Is there a gap in a qutrit chain with the moves 021 ↔ 201 and 100 ↔ 112?

Each site of an infinite chain has the states |0⟩, |1⟩, |2⟩, and H = Σhᵢ, where hᵢ acts on 3 consecutive sites as P₁ + P₂ + P₃, with orthogonal projectors on
P₁: 2|021⟩ − |201⟩
P₂: 2|100⟩ − |112⟩
P₃: the span of |110⟩, |211⟩, |222⟩
Bound Δ, the infimum of the positive spectrum over all finite defects and domain walls between zero-energy states.

All bounds are rounded outwards (lower ones down, upper ones up). The percentage width comes from the printed bounds.

The moves conserve the count N(1) − N(2). Up to period 3, the repeating patterns on which no term acts are 0, 1, 01, 02, 12, 002, 022 and 122.

Upper bounds. H maps a finite defect in such patterns only to other shapes and positions of it, and any positive level among these is at least Δ. A search of thousands of defects for low levels gave these examples:
- …111 000… and …111 2 000… form a closed class, which stays in place. On it 5H = [[9,−2], [−2,1]]. Here the lowest level is (5 − 2√5)/5 ≤ 0.1056.
- …000 100 0101…, …000 112 0101… and …000 1102 1010… form a closed class, which stays in place. On it 5H = [[4,−2,0], [−2,2,−2], [0,−2,9]]. Here the lowest level is (5 − √21)/5 ≤ 0.08349.
- …000 2102 0101…, …000 20102 0101…, …000 21002 1010…, …000 21122 1010…, …000 201002 1010… and …000 201122 1010… form a closed class, which stays in place. On it 5H = [[5,−2,−2,0,0,0], [−2,2,0,0,−2,0], [−2,0,12,−2,−2,0], [0,0,−2,10,0,−2], [0,−2,−2,0,9,−2], [0,0,0,−2,−2,2]]. Here the lowest level is at most 0.03779.

On 4 sites, h₁+h₂ splits the strings on which it acts into connected classes:
0021 0201 (and 8 more with this spectrum): [[4,−2], [−2,1]]/5, eigenvalues 0, 1
0110 (and 10 more with this spectrum): 1
0211 2011 (and 1 more with this spectrum): [[9,−2], [−2,1]]/5, characteristic polynomial 5x² − 10x + 1, eigenvalues (5 − 2√5)/5, (5 + 2√5)/5
2100 2112: [[4,−2], [−2,6]]/5, characteristic polynomial 5x² − 10x + 4, eigenvalues (5 − √5)/5, (5 + √5)/5
2110 (and 1 more with this spectrum): 2

On 5 sites, h₁+h₂+h₃ has these classes:
00021 00201 (and 26 more with this spectrum): [[4,−2], [−2,1]]/5, eigenvalues 0, 1
00110 (and 32 more with this spectrum): 1
00211 02011 (and 8 more with this spectrum): [[9,−2], [−2,1]]/5, characteristic polynomial 5x² − 10x + 1, eigenvalues (5 − 2√5)/5, (5 + 2√5)/5
02100 02112 20100 20112: [[8,−2,−2,0], [−2,10,0,−2], [−2,0,5,−2], [0,−2,−2,2]]/5, characteristic polynomial (x − 1)(25x³ − 100x² + 100x − 8), eigenvalues 0.0875, 1, 1.54, 2.37
02110 20110 (and 1 more with this spectrum): [[14,−2], [−2,6]]/5, characteristic polynomial 5x² − 20x + 16, eigenvalues (10 − 2√5)/5, (10 + 2√5)/5
02222 (and 9 more with this spectrum): 2
10001 11021 11201: [[4,0,−2], [0,9,−2], [−2,−2,2]]/5, characteristic polynomial (x − 1)(25x² − 50x + 4), eigenvalues (5 − √21)/5, 1, (5 + √21)/5
10011 11211 (and 7 more with this spectrum): [[4,−2], [−2,6]]/5, characteristic polynomial 5x² − 10x + 4, eigenvalues (5 − √5)/5, (5 + √5)/5
10021 10201 11221: [[8,−2,−2], [−2,1,0], [−2,0,1]]/5, eigenvalues 0, 1/5, 9/5
22222: 3

Lower bounds. Let εₘ be the least nonzero level of m consecutive terms with open ends. Terms more than 2 apart commute, so their products are ≥ 0, and ‖h‖ ≤ 1. Squaring the block and adding its translates, as Knabe did, then gives Δ ≥ (mεₘ − 2²)/(m − 2), which no length below makes positive. More flexibly, a semidefinite program makes Σᵢⱼhᵢhⱼ/(m − |i − j|) − γΣhᵢ/m + Y⊗1 − 1⊗Y ≥ 0 on the block, where Y acts on the excited states of m − 1 terms, within each class of strings that they connect. Over all translates Y cancels and only distant products are missing, so H² ≥ γH and Δ ≥ γ.
m | largest matrix | εₘ ≥ | in the class of | unknowns in Y | γ | seconds
3 | 4 | 0.0834 | 10001 | 31 | fails (≈ −0.38) | 0.04
4 | 4 | 0.0834 | 010001 | 147 | 0.00825 | 0.7
5 | 6 | 0.0377 | 0210021 | 587 | 0.0221 | 3

What mattered at m = 5. Each version of that inequality is limited by a worst block state (uncertified), whose products at distance 0, 1, … add up to about the best γ, in units of its energy. With Y = 0 it has 28, 11, 39, 11, 11% of its energy on successive terms (averaged over degenerate states), whereas Y forces equal shares.
version | % of its energy in the leading parts of h | products by distance | γ
Y = 0 | P₁: 50, P₃: 48, P₂: 2 | 1.000, ≈0, −1.528, ≈0, ≈0 | none
no products beyond distance 2 | P₁: 50, P₃: 49, P₂: 1 | 1.000, −0.625, −0.656 | none
full | P₁: 46, P₃: 31, P₂: 23 | 1.0000, −0.6929, −0.3859, 0.1003, 0.0006 | 0.0221

So 0.0221 ≤ Δ ≤ 0.03779, a width of 42% of the upper bound.